Two equal rooms joined by two doors

The hard box 0 < x < 6, 0 < y < 4 has a thin hard wall at x = 3, open for 0 < y < 1 and 2 < y < 3. Bound the lowest levels of the continuum −∇².

Bounds, including those on the lowest level's shift, are rounded outwards (lower ones down, upper ones up). Gaps and the shift come from the printed numbers.

Without the wall, the first levels are 13π²/144 = 0.8910 and 25π²/144 = 1.7135. With the doors shut, the first is 25π²/144 = 1.7135. At energy E, the mode sin qy with q = mπ/4 has κ = √(q² − E), and with unit value at the wall and zero at both ends, its slope drops there by D = 2κ coth 3κ.

Weinstein's method lowers the levels by relaxing ψ = 0 on the wall to the single condition ∫gψ dy = 0. Take g = 7 on (1, 1.25), 5 on (1.25, 1.75), 12 on (1.75, 2), 10 on (3, 3.25) and 2 on (3.25, 4), so that G = ∫g sin qy dy = [7 cos(q) − 2 cos(5q/4) + 7 cos(7q/4) − 12 cos(2q) + 10 cos(3q) − 8 cos(13q/4) − 2 cos(4q)]/q. At E = 1.54:

m | κ | D | G | G²/D ≤
1 | 0.96081i | −7.248 | 8.639 | −10.29
2 | 0.9630 | 1.938 | 0.787 | 0.32
3 | 2.003 | 4.006 | 0.269 | 0.02
4 | 2.886 | 5.772 | −6.041 | 6.33
5 | 3.726 | 7.452 | 0.434 | 0.03
6 | 4.546 | 9.092 | 2.730 | 0.82
7 | 5.356 | 10.71 | −2.382 | 0.53
8 | 6.159 | 12.32 | 0.477 | 0.02
9 | 6.959 | 13.92 | 1.818 | 0.24
10 | 7.755 | 15.51 | 0.909 | 0.06

The later terms add at most 1.82, for a total of at most −0.1. A negative total means that the constraint removes the one level below E, so λ₁ ≥ 1.54. From above, let ψ solve −∇²ψ = Eψ in each room. Across the doors it is piecewise linear, with 0 at the ends and 1 at 0.5 and 3 at 2.5. Its transform is F = [4 sin(q/2) − 2 sin(q) − 6 sin(2q) + 12 sin(5q/2) − 6 sin(3q)]/q². At E = 1.61:

m | κ | D | F | F²D ≤
1 | 0.99657i | −13.02 | 1.557 | −31.56
2 | 0.9260 | 1.866 | −0.671 | 0.85
3 | 1.9854 | 3.971 | −0.100 | 0.04
4 | 2.874 | 5.748 | 1.621 | 15.11
5 | 3.7163 | 7.433 | −0.080 | 0.05
6 | 4.5383 | 9.077 | −0.435 | 1.72
7 | 5.349 | 10.70 | 0.8031 | 6.91
9 | 6.954 | 13.91 | −0.486 | 3.29
10 | 7.751 | 15.502 | 0.15655 | 0.38
11 | 8.546 | 17.09 | 0.017 | 0.01

The modes that the table skips have F = 0. The later terms add at most 1.44, for a total of at most −1.76. This has the sign of ∫|∇ψ|² − Eψ², so λ₁ ≤ 1.61. With several functions of each kind the sums become matrices, whose negative eigenvalues count the levels. The first row below starts afresh, with a constant g on each piece of wall and a single hat function in each door, and later rows subdivide these, most finely near the wall's tips. Levels that the first row already fixes to within 0.05% are left out.

functions g, ψ | λ₁ | λ₃ | λ₅ | λ₁'s gap/shift | time
2, 2 | 1.49 to 1.61 | 3.18 to 3.45 | 4.13 to 4.53 | 78% | 80 ms
7, 5 | 1.542 to 1.580 | 3.363 to 3.411 | 4.28 to 4.43 | 25% | 90 ms
14, 12 | 1.5554 to 1.5647 | 3.380 to 3.393 | 4.335 to 4.370 | 6.1% | 0.1 s
31, 29 | 1.55953 to 1.56024 | 3.386 to 3.388 | 4.350 to 4.354 | 0.46% | 0.3 s

The shift of λ₁ from the shut room is 0.1532 to 0.1540, and the table divides by the first. This shift is also the splitting from the lowest odd state, since that ignores the doors.